Barta bounds for the 4fπ level of NeH¹⁰⁺ at R = 0.6

An electron in ℝ³ has H = −½Δ − 10/r_A − 1/r_B in atomic units, with A and B fixed 0.6 apart. With ξ = (r_A+r_B)/0.6 and η = (r_B−r_A)/0.6, 4fπ is ρe^(iφ)f(ξ)g(η), in cylindrical ρ and φ, where f has no node and g has 2 nodes. We enclose its energy E without any integral.

Bounds are rounded outwards (lower ones down, upper ones up). Gaps come from the printed bounds.

For E = −(50/9)p², 2r_Ar_B(H−E) acts on fg as the sum of
X = −(ξ²−1)∂² − 4ξ∂ + p²(ξ²−1) − 6.6ξ and Y = −(1−η²)∂² + 4η∂ + p²(1−η²) − 5.4η.
X's lowest eigenvalue α and Y's third β grow with p and cancel at 4fπ, so α + β ≥ 0 at some p proves E ≥ −(50/9)p². Barta's inequality, applied between the nodes, keeps them within the ranges of Xf/f and Yg/g for trial functions with the right numbers of nodes. These ratios have poles unless Xf and Yg vanish at the nodes.

From below, take p = 0.8304, t = (ξ−1)/(ξ+1) in [0,1), and f = (ξ+1)^(1.974) e^(−0.8304ξ)h(t). Then Xf/f has the term (1.6608×3.974 − 6.6)ξ ≥ 0.0000192, and the rest is −7.2264 − 5.8707t − [t(1−t)²h″ + (2 − 1.3736t − 3.948t²)h′]/h. Put h = exp(∫v dt) with v = 0.9287. That makes the rest
−9.0838 − 5.4575t + 5.3915t² − 0.8625t³,
whose turning and end values are −9.0838 at t = 0, −10.6041 at 0.59 and −10.0123 at 1. Adding the ξ term's 0.0000192, α ≥ −10.605.
Put g = (η+0.2434)(η−0.6)exp(∫v dη) with v = ℓ + (η+0.2434)(η−0.6)(−0.0034 + 0.0004η), where ℓ ≈ 0.6743 + 0.0250η has the least degree that makes Yg vanish at −0.2434 and 0.6. Then Yg/g = 0.6896 − 5.4η − 0.6896η² − (1−η²)(0.4815 + 0.0282η − 0.0029η² + 0.0004η³ + (3×10⁻⁵)η⁴ − (3×10⁻⁶)η⁵ + (2×10⁻⁷)η⁶) + 4η(0.6748 + 0.0262η − 0.0035η² + 0.0004η³) − (−10.3994 − 2.7290η − 0.1009η² + 0.0139η³ − 0.0016η⁴), the last bracket coming from differentiating the factor (η+0.2434)(η−0.6). That is
10.6074 − (4×10⁻⁵)η + 0.0005η² − 0.0002η³ + 0.0003η⁴ + 0.0004η⁵ + (3×10⁻⁵)η⁶ − (3×10⁻⁶)η⁷ + (2×10⁻⁷)η⁸,
whose turning and end values are 10.6080 at η = −1, 10.6074 at 0.04 and 10.6083 at 1. So β ≥ 10.607, α + β ≥ 0.002, and E ≥ −(50/9)(0.8304)² ≥ −3.831. Here and below, coefficients are shown rounded, but each step and value uses the exact ones.

From above, take p = 0.77, and f = (ξ+1)^(2.28) e^(−0.77ξ)h(t). Then Xf/f has the term (1.54×4.28 − 6.6)ξ ≤ −0.0088, and the rest is −8.071 − 7.478t − [t(1−t)²h″ + (2 − 0.52t − 4.56t²)h′]/h. Put h = exp(∫v dt) with v = 1.5. That makes the rest
−11.071 − 8.948t + 11.34t² − 2.25t³,
whose turning and end values are −11.071 at t = 0, −13.007 at 0.46 and −10.930 at 1. Adding the ξ term's −0.0088, α ≤ −10.93.
Put g = (η+0.24)(η−0.6)exp(∫v dη) with v ≈ 0.682 + 0.004η, which makes Yg vanish at −0.24 and 0.6. Then Yg/g = 0.593 − 5.4η − 0.593η² − (1−η²)(0.469 + 0.005η + (2×10⁻⁵)η²) + 4η(0.682 + 0.004η) − (−10.478 − 2.731η − 0.016η²)
= 10.602 + 0.054η − 0.091η² + 0.005η³ + (2×10⁻⁵)η⁴,
whose turning and end values are 10.451 at η = −1, 10.610 at 0.31 and 10.570 at 1. So β ≤ 10.62, α + β ≤ −0.31, and E ≤ −(50/9)(0.77)² ≤ −3.29.

At p = 0.8304, α's floor −10.605 becomes −13.10 without the coefficient 0.9287. At p = 0.8304, β's floor 10.607 becomes 9.32 with the node −0.2434 at −0.2934, 8.45 with the node −0.2434 at −0.1934, 6.99 with the node 0.6 at 0.55, 8.33 with the node 0.6 at 0.65, 10.591 without the coefficient −0.0034 and 10.606 without the coefficient 0.0004. Without (ξ+1)^(1.974), Xf/f would fall like −3.2784ξ and give no bound.

Tuning p, the nodes and the polynomials in the two exponents, of the listed degrees in t and η, gives these bounds on E. It starts from a fit to the finite-difference results below. The slack is how far the floors lie under α and β at the true p.
degrees | lower | upper | gap/(−E) | slack under α, β | time
0, 2 | −4.55 | −2.23 | 61% | 3, 0.01 | 50 ms
0, 3 | −4.54 | −2.23 | 61% | 3, 0.0006 | 60 ms
1, 4 | −3.83 | −3.43 | 10% | 0.06, 2×10⁻⁵ | 80 ms
1, 5 | −3.83 | −3.43 | 10% | 0.06, <10⁻⁶ | 90 ms
2, 6 | −3.817 | −3.799 | 0.47% | 0.02, <10⁻⁶ | 90 ms
3, 8 | −3.8124 | −3.8085 | 0.10% | 0.001, <10⁻⁶ | 0.1 s
4, 10 | −3.81213 | −3.81174 | 0.010% | 0.0005, <10⁻⁶ | 0.2 s

Finite differences, uncertified, give E ≈ −3.81198 and α = −β ≈ −10.61, with g vanishing at η ≈ −0.243 and 0.600.